Two electrons in H₅³⁺, with neighbouring nuclei 0.8 bohr apart

Nuclei of charges 1, 1, 1, 1 and 1 are fixed with the last four 0.8 bohr from the first, along ±x and ±y. In atomic units and in the continuum, an electron has h = −∇²/2 − Σ Zₖ/rₖ. Bound the lowest level E of H = h₁ + h₂ + 1/r₁₂.

Final and intermediate bounds are rounded outwards (lower ones down, upper ones up). Gaps come from the printed bounds.

1. The united atom. Sharing the kinetic energy and the repulsion as 1/5, 1/5, 1/5, 1/5, 1/5 makes H an average of ions of charge 5. Their bare ground state has ⟨r₁₂⟩ = 7/16, so Bazley's projection gives E ≥ −25 + min(16/7, 75/8) = −159/7 ≥ −22.715.

2. The two lowest levels e₁ and e₂ of h. With K = (κ² − ∇²)/2, each 1/rₖ is K/κ on e^(−κrₖ) and at most K/(2κ) on its K-orthogonal complement (Coulomb Sturmians). In K's inner product their normalized overlap is S = (1 + κd)e^(−κd) at distance d. So h's nth level is at least −κ²/2 if Σ Zₖ + λₙ ≤ 2κ, where λₙ is the nth largest eigenvalue of SₖₗZₗ.
At κ = 3.33, S is at most 0.2553 (d = 0.8), 0.1102 (d = 0.8√2) and 0.0308 (d = 1.6), and λ₁ is at most the largest row sum with the weights 1, 0.64, 0.64, 0.64, 0.64:
nucleus 1: 1 + 2.56·0.2553 ≤ 1.654
nuclei 2, 3, 4 and 5: 1 + (0.2553 + 1.28·0.1102 + 0.64·0.0308)/0.64 ≤ 1.651
As 5 + 1.654 ≤ 2·3.33, e₁ ≥ −3.33²/2 ≥ −5.545.
At κ = 3.14, S, rounded up by less than 0.001, is 0.285, 0.131 and 0.040, and by interlacing λ₂ is at most the largest absolute row sum after subtracting 0.284 from every S:
nucleus 1: 0.716 + 4·0.001 = 0.72
nuclei 2, 3, 4 and 5: 0.716 + 0.001 + 2·0.154 + 0.245 = 1.27
As 5 + 1.27 ≤ 2·3.14, e₂ ≥ −4.930. Without repulsion, E ≥ −2·5.545 = −11.09.

3. Projecting on the unknown orbital. With Δ = e₂ − e₁, the dipole sum rule limits each coordinate's variance in h's ground state to 1/(2Δ), so ⟨r₁₂⟩ ≤ √(3/Δ) for two electrons in it. Bazley's bound 2e₁ + min(√(Δ/3), Δ) rises with both levels, so their lower bounds may stand in.
E ≥ −2·5.545 + min(√(0.615/3), 0.615) ≥ −10.638.

4. A trial state. Put both electrons in (1 + s)e^(−s) at nucleus 1, with s = 2.6r. Its kinetic energy is (3/14)·2.6², its self-repulsion is (5373/12544)·2.6, and its potential is 2.6·v(s), with v = 1/s − (1/s + 19/14 + 5s/7 + s²/7)e^(−2s).
Charge 1 at the centre: v = 9/14.
Charge 4 at distance 0.8: s = 2.08 and v ≥ 0.41924.
So E ≤ (3/7)·2.6² − 5.2·(9/14 + 4·0.41924) + (5373/12544)·2.6 ≤ −8.052.

Result: −10.638 ≤ E ≤ −8.052. Relative to the trial state's total binding, 8.052, the gaps are 182% (united atom), 37.7% (no repulsion) and 32.1% (sum rule). A Gaussian basis gives e₁ ≈ −4.695 and e₂ ≈ −2.836 (uncertified), with which step 3 would give −8.603.

Second case. Nuclei of charges 1, 1, 1, 1 and 1 are fixed with the last four 1.1 bohr from the first, along ±x and ±y.

1. The united atom. As in the last case.

2. The two lowest levels e₁ and e₂ of h.
At κ = 3.17, S is at most 0.1373 (d = 1.1), 0.0429 (d = 1.1√2) and 0.0075 (d = 2.2), and λ₁ is at most the largest row sum with the weights 1, 0.59, 0.59, 0.59, 0.59:
nucleus 1: 1 + 2.36·0.1373 ≤ 1.325
nuclei 2, 3, 4 and 5: 1 + (0.1373 + 1.18·0.0429 + 0.59·0.0075)/0.59 ≤ 1.327
As 5 + 1.327 ≤ 2·3.17, e₁ ≥ −3.17²/2 ≥ −5.025.
At κ = 3.06, S, rounded up by less than 0.001, is 0.151, 0.050 and 0.010, and by interlacing λ₂ is at most the largest absolute row sum after removing nucleus 1:
nuclei 2, 3, 4 and 5: 1 + 2·0.050 + 0.010 = 1.11
As 5 + 1.11 ≤ 2·3.06, e₂ ≥ −4.682. Without repulsion, E ≥ −2·5.025 = −10.05.

3. Projecting on the unknown orbital.
E ≥ −2·5.025 + min(√(0.343/3), 0.343) ≥ −9.712.

4. A trial state. Put both electrons in (1 + s)e^(−s) at nucleus 1, with s = 2.1r. Its kinetic energy is (3/14)·2.1², its self-repulsion is (5373/12544)·2.1, and its potential is 2.1·v(s), with v = 1/s − (1/s + 19/14 + 5s/7 + s²/7)e^(−2s).
Charge 1 at the centre: v = 9/14.
Charge 4 at distance 1.1: s = 2.31 and v ≥ 0.39149.
So E ≤ (3/7)·2.1² − 4.2·(9/14 + 4·0.39149) + (5373/12544)·2.1 ≤ −6.487.

Result: −9.712 ≤ E ≤ −6.487. Relative to the trial state's total binding, 6.487, the gaps are 250% (united atom), 54.9% (no repulsion) and 49.7% (sum rule). A Gaussian basis gives e₁ ≈ −3.809 and e₂ ≈ −2.552 (uncertified), with which step 3 would give −6.971.

Third case. Nuclei of charges 1, 1, 1, 1 and 1 are fixed with the last four 1.4 bohr from the first, along ±x and ±y.

1. The united atom. As in the last case.

2. The two lowest levels e₁ and e₂ of h.
At κ = 3.09, S is at most 0.0705 (d = 1.4), 0.0157 (d = 1.4√2) and 0.0017 (d = 2.8), and λ₁ is at most the largest row sum with the weights 1, 0.56, 0.56, 0.56, 0.56:
nucleus 1: 1 + 2.24·0.0705 ≤ 1.158
nuclei 2, 3, 4 and 5: 1 + (0.0705 + 1.12·0.0157 + 0.56·0.0017)/0.56 ≤ 1.159
As 5 + 1.159 ≤ 2·3.09, e₁ ≥ −3.09²/2 ≥ −4.775.
At κ = 3.02, S, rounded up by less than 0.001, is 0.077, 0.018 and 0.003, and by interlacing λ₂ is at most the largest absolute row sum after removing nucleus 1:
nuclei 2, 3, 4 and 5: 1 + 2·0.018 + 0.003 = 1.039
As 5 + 1.039 ≤ 2·3.02, e₂ ≥ −4.561. Without repulsion, E ≥ −2·4.775 = −9.55.

3. Projecting on the unknown orbital.
E ≥ −2·4.775 + min(√(0.214/3), 0.214) = −9.336.

4. A trial state. Put both electrons in (1 + s)e^(−s) at nucleus 1, with s = 1.8r. Its kinetic energy is (3/14)·1.8², its self-repulsion is (5373/12544)·1.8, and its potential is 1.8·v(s), with v = 1/s − (1/s + 19/14 + 5s/7 + s²/7)e^(−2s).
Charge 1 at the centre: v = 9/14.
Charge 4 at distance 1.4: s = 2.52 and v ≥ 0.36794.
So E ≤ (3/7)·1.8² − 3.6·(9/14 + 4·0.36794) + (5373/12544)·1.8 ≤ −5.453.

Result: −9.336 ≤ E ≤ −5.453. Relative to the trial state's total binding, 5.453, the gaps are 317% (united atom), 75.1% (no repulsion) and 71.2% (sum rule). A Gaussian basis gives e₁ ≈ −3.222 and e₂ ≈ −2.301 (uncertified), with which step 3 would give −5.890.